Lowest level of a polyomino of 17 squares with free, attractive and repulsive walls

· A B C D ·
E F G H I J
K L M N O ·
P · Q · · ·

In the union of these 17 unit squares, a particle has the energy ∫|∇ψ|² + ∮αψ², so that ∂ψ/∂n + αψ = 0 on the boundary. Here α = 2 along the top of E; α = −0.5 along the left of EKP and the left of Q; and α = 0 (free, or Neumann) on every other wall. Bound the lowest eigenvalue λ, in the continuum, and decide its sign. Where is the coarse lower bound's slack?

Bounds are rounded outwards (lower ones down, upper ones up). Gaps come from the printed numbers.

A constant ψ gives λ ≤ (2×1 − 0.5×4)/17 = 0. Along a straight run of squares, the energy per unit probability is at least the lowest level of an interval with the same length and end coefficients.

direction | runs | length | α at the ends | level ≥
along x | ABCD | 4 | 0, 0 | 0
along x | EFGHIJ | 6 | −0.5, 0 | −0.2525
along x | KLMNO | 5 | −0.5, 0 | −0.2565
along x | P, Q | 1 | −0.5, 0 | −0.5956
along y | AFL, CHN, DIO | 3 | 0, 0 | 0
along y | BGMQ | 4 | 0, 0 | 0
along y | EKP | 3 | 0, 2 | 0.2023
along y | J | 1 | 0, 0 | 0

No square's two runs are cheaper than Q's, so slicing gives λ ≥ −0.5956.

From above, try a piecewise bilinear ψ with these corner values:

 ·  3  2  2  2  2  ·
 3  3  3  2  2  2  2
10  6  4  3  2  2  2
14  9  5  4  2  2  ·
16 13  6  5  ·  ·  ·

Summed over A to Q, ∫|∇ψ|² = (4 + 4 + 0 + 0 + 190 + 34 + 12 + 4 + 0 + 0 + 196 + 82 + 12 + 16 + 0 + 154 + 12)/6 = 120 and ∫ψ² = (274 + 184 + 144 + 144 + 1180 + 592 + 330 + 184 + 144 + 144 + 3520 + 1336 + 582 + 280 + 144 + 6160 + 906)/36 = 1354/3. The integral of ψ² is 1342/3 where α = −0.5 and 9 where α = 2. So λ ≤ −257/1354 ≤ −0.1898.

Hersch's method gives each shared edge its own number p, and adds p∫ψ² over that edge to the energy on one side and −p∫ψ² on the other, which changes nothing in total. Each square then separates into intervals with these Robin coefficients at their ends (α at walls), and λ is at least the lowest square's level. The table gives each interval's two coefficients and its ground state, with rounded constants and coordinates measured within the square, and adds up the exact levels, each rounded down.

square | x ends: ground state | y ends: ground state | level ≥
A | (0, 0.2): cos(0.433x) | (−0.37, 0): cosh(0.648(1−y)) | 0.1873 − 0.4205 = −0.2332
B | (−0.2, 0.26): sin(0.0886(1−x) + 0.33) | (−0.22, 0): cosh(0.487(1−y)) | 0.0078 − 0.2372 = −0.2294
C | (−0.26, 0.21): cosh(0.326(1−x) + 0.76) | (−0.12, 0): cosh(0.353(1−y)) | −0.1064 − 0.1250 = −0.2314
D | (−0.21, 0): cosh(0.475(1−x)) | (−0.01, 0): cosh(0.100(1−y)) | −0.2256 − 0.0101 = −0.2357
E | (−0.5, 0.24): cosh(0.644(1−x) + 0.39) | (−0.57, 2): sin(0.442(1−y) + 0.22) | −0.4151 + 0.1955 = −0.2196
F | (−0.24, 0.37): sin(0.199(1−x) + 0.49) | (−0.46, 0.37): cosh(0.518(1−y) + 0.90) | 0.0394 − 0.2682 = −0.2288
G | (−0.37, 0.32): cosh(0.414(1−x) + 1.0) | (−0.23, 0.22): cosh(0.247(1−y) + 1.4) | −0.1713 − 0.0609 = −0.2322
H | (−0.32, 0.27): cosh(0.372(1−x) + 0.92) | (−0.19, 0.12): cosh(0.308(1−y) + 0.41) | −0.1387 − 0.0951 = −0.2338
I | (−0.27, 0.21): cosh(0.345(1−x) + 0.71) | (−0.12, 0.01): cosh(0.340(1−y) + 0.029) | −0.1191 − 0.1154 = −0.2345
J | (−0.21, 0): cosh(0.475(1−x)) | (0, 0): 1 | −0.2256
K | (−0.5, 0.66): sinh(0.402(1−x) + 0.71) | (−0.41, 0.57): sinh(0.265(1−y) + 0.50) | −0.1615 − 0.0700 = −0.2315
L | (−0.66, 0.3): cosh(0.794(1−x) + 0.40) | (0, 0.46): cos(0.630y) | −0.6307 + 0.3973 = −0.2334
M | (−0.3, 0.53): sin(0.257(1−x) + 0.45) | (−0.41, 0.23): cosh(0.540(1−y) + 0.46) | 0.0659 − 0.2915 = −0.2256
N | (−0.53, 0.31): cosh(0.643(1−x) + 0.53) | (0, 0.19): cos(0.423y) | −0.4139 + 0.1785 = −0.2354
O | (−0.31, 0): cosh(0.587(1−x)) | (0, 0.12): cos(0.340y) | −0.3449 + 0.1153 = −0.2296
P | (−0.5, 0): cosh(0.772(1−x)) | (0, 0.41): cos(0.600y) | −0.5956 + 0.3596 = −0.2360
Q | (−0.5, 0): cosh(0.772(1−x)) | (0, 0.41): cos(0.600y) | −0.5956 + 0.3596 = −0.2360

Hence λ ≥ −0.2360, set by P and Q. Subdividing tightens this. Each row below uses the optimal p on its grid for the lower bound, and Rayleigh–Ritz with piecewise biquadratic functions for the upper one. The best trial state's kinetic energy is 0.306. Graded parts grow as 1:3:5:… from both ends.

parts per side | numbers p | functions | lower | upper | gap/kinetic energy | time
1 | 23 | 91 | −0.2328 | −0.2212 | 3.8% | 10 ms
2 equal | 114 | 317 | −0.2276 | −0.2225 | 1.7% | 20 ms
4 graded | 500 | 1177 | −0.2247 | −0.2232 | 0.49% | 60 ms
8 graded | 2088 | 4529 | −0.22378 | −0.22339 | 0.13% | 0.2 s
16 graded | 8528 | 17761 | −0.223515 | −0.223417 | 0.032% | 1.0 s

The attraction pulls λ below zero, which the bilinear trial state is the first to prove.

With undivided squares, the best p makes all 17 levels equal, and their Lagrange multipliers act as probabilities. On the best trial state the 17 inequalities have a total slack of −0.223417 − (−0.2328) ≈ 0.0094. The shares, uncertified, are:

square | multiplier | trial probability | slack
P | 43.6% | 42.1% | 28.4%
K | 21.9% | 21.6% | 21.0%
L | 6.8% | 7.5% | 20.8%
E | 6.4% | 6.6% | 9.8%
Q | 5.5% | 5.7% | 1.9%
F | 3.4% | 3.3% | 10.7%
M | 3.0% | 3.2% | 2.3%
G | 1.7% | 1.8% | 1.3%
A | 1.7% | 1.6% | 0.6%
N | 1.2% | 1.4% | 2.3%
B | 1.2% | 1.2% | 0.2%
H | 0.9% | 1.0% | 0.2%
C | 0.7% | 0.8% | 0.1%
O | 0.6% | 0.7% | 0.1%
I | 0.5% | 0.6% | 0.2%
D | 0.5% | 0.5% | 0.1%
J | 0.4% | 0.4% | <0.1%